A particle in a wavy disc with the harmonics 2, 3 and 5

A hard wall follows (1.5ρ cos t, ρ sin t), with ρ = 1 + 0.15 cos 2t + 0.05 cos 3t − 0.05 cos 5t. Bound the lowest eigenvalue λ of the continuum −∇² inside.

Bounds, including those on the sums u and v, are rounded outwards (lower ones down, upper ones up). Percentages come from the printed bounds.

The area is 1.520625π, so Faber–Krahn gives λ ≥ 3.803. In polar coordinates, these two sums solve −∇²ψ = k²ψ exactly, for k = 2.13 and 2.27:

u = J₀(2.13r) − 0.11 J₁(2.13r) cos θ + 0.99 J₂(2.13r) cos 2θ + 0.52 J₃(2.13r) cos 3θ + 0.14 J₄(2.13r) cos 4θ − 2.7 J₅(2.13r) cos 5θ
v = J₀(2.27r) − 0.28 J₁(2.27r) cos θ + 0.9 J₂(2.27r) cos 2θ + 0.37 J₃(2.27r) cos 3θ − 0.01 J₄(2.27r) cos 4θ − 1.8 J₅(2.27r) cos 5θ

Along the part of the wall that symmetry doesn't repeat, with each term rounded to three decimals and left out if that gives zero:

t | r, θ | u on the wall | v on the wall
0° | 1.725, 0.0° | −0.398 − 0.007 + 0.428 + 0.211 + 0.032 − 0.262 = 0.004 | −0.401 + 0.009 + 0.346 + 0.158 − 0.003 − 0.220 = −0.111
15° | 1.696, 10.1° | −0.393 − 0.010 + 0.411 + 0.180 + 0.024 − 0.156 = 0.056 | −0.403 + 0.002 + 0.337 + 0.135 − 0.002 − 0.132 = −0.063
30° | 1.557, 21.1° | −0.348 − 0.022 + 0.350 + 0.085 + 0.002 + 0.046 = 0.113 | −0.384 − 0.032 + 0.303 + 0.065 + 0.040 = −0.008
45° | 1.275, 33.7° | −0.149 − 0.040 + 0.179 − 0.026 − 0.010 + 0.074 = 0.028 | −0.222 − 0.088 + 0.167 − 0.021 + 0.001 + 0.065 = −0.098
60° | 0.974, 49.1° | 0.181 − 0.041 − 0.052 − 0.062 − 0.005 + 0.009 = 0.030 | 0.105 − 0.102 − 0.051 − 0.051 + 0.008 = −0.091
75° | 0.819, 68.1° | 0.373 − 0.024 − 0.209 − 0.043 − 0.009 = 0.088 | 0.306 − 0.061 − 0.208 − 0.036 − 0.008 = −0.007
90° | 0.850, 90.0° | 0.334 − 0.306 + 0.003 = 0.031 | 0.265 − 0.303 = −0.038
105° | 0.993, 111.9° | 0.158 + 0.023 − 0.270 + 0.070 + 0.023 = 0.004 | 0.081 + 0.057 − 0.263 + 0.058 + 0.021 = −0.046
120° | 1.146, 130.9° | −0.018 + 0.037 − 0.062 + 0.090 − 0.009 − 0.020 = 0.018 | −0.097 + 0.086 − 0.059 + 0.073 + 0.001 − 0.017 = −0.013
135° | 1.275, 146.3° | −0.149 + 0.040 + 0.179 + 0.026 − 0.010 − 0.074 = 0.012 | −0.222 + 0.088 + 0.167 + 0.021 + 0.001 − 0.065 = −0.010
150° | 1.436, 158.9° | −0.279 + 0.033 + 0.357 − 0.075 + 0.002 − 0.033 = 0.005 | −0.335 + 0.062 + 0.321 − 0.059 − 0.029 = −0.040
165° | 1.630, 169.9° | −0.376 + 0.016 + 0.429 − 0.172 + 0.021 + 0.133 = 0.051 | −0.399 + 0.015 + 0.362 − 0.131 − 0.002 + 0.114 = −0.041
180° | 1.725, 180.0° | −0.398 + 0.007 + 0.428 − 0.211 + 0.032 + 0.262 = 0.120 | −0.401 − 0.009 + 0.346 − 0.158 − 0.003 + 0.220 = −0.005

A fine grid with a bound on the second derivative proves u ≥ 0.0027 and v ≤ −0.0046 on the whole wall. As v(0) = 1, a nodal domain of v lies inside, so λ ≤ 2.27² = 5.1529. If u were negative somewhere inside, that nodal domain would have the level 2.13², and so by Faber–Krahn an area of at least 1.274π. For r ≤ 0.5, |Jₘ(x)| ≤ (x/2)ᵐ/m! gives u ≥ J₀(1.065) − 0.214 > 0. The remaining area 1.270625π is too small. So u is positive, and by Barta λ ≥ 2.13² = 4.5369. Linear programs for the coefficients, which must leave a margin for the gaps in the grid, give:

highest order | lower | upper | gap/upper | time
0 | 1.94 | none found | – | 0.1 s
1 | 1.94 | none found | – | 0.3 s
2 | 4.08 | 5.53 | 26% | 0.5 s
4 | 4.23 | 5.43 | 22% | 0.7 s
7 | 4.67 | 4.96 | 5.8% | 1.0 s
11 | 4.72 | 4.90 | 3.7% | 1.4 s
17 | 4.772 | 4.854 | 1.7% | 2.0 s

The best lower bound, 4.772, beats Faber–Krahn by 25%.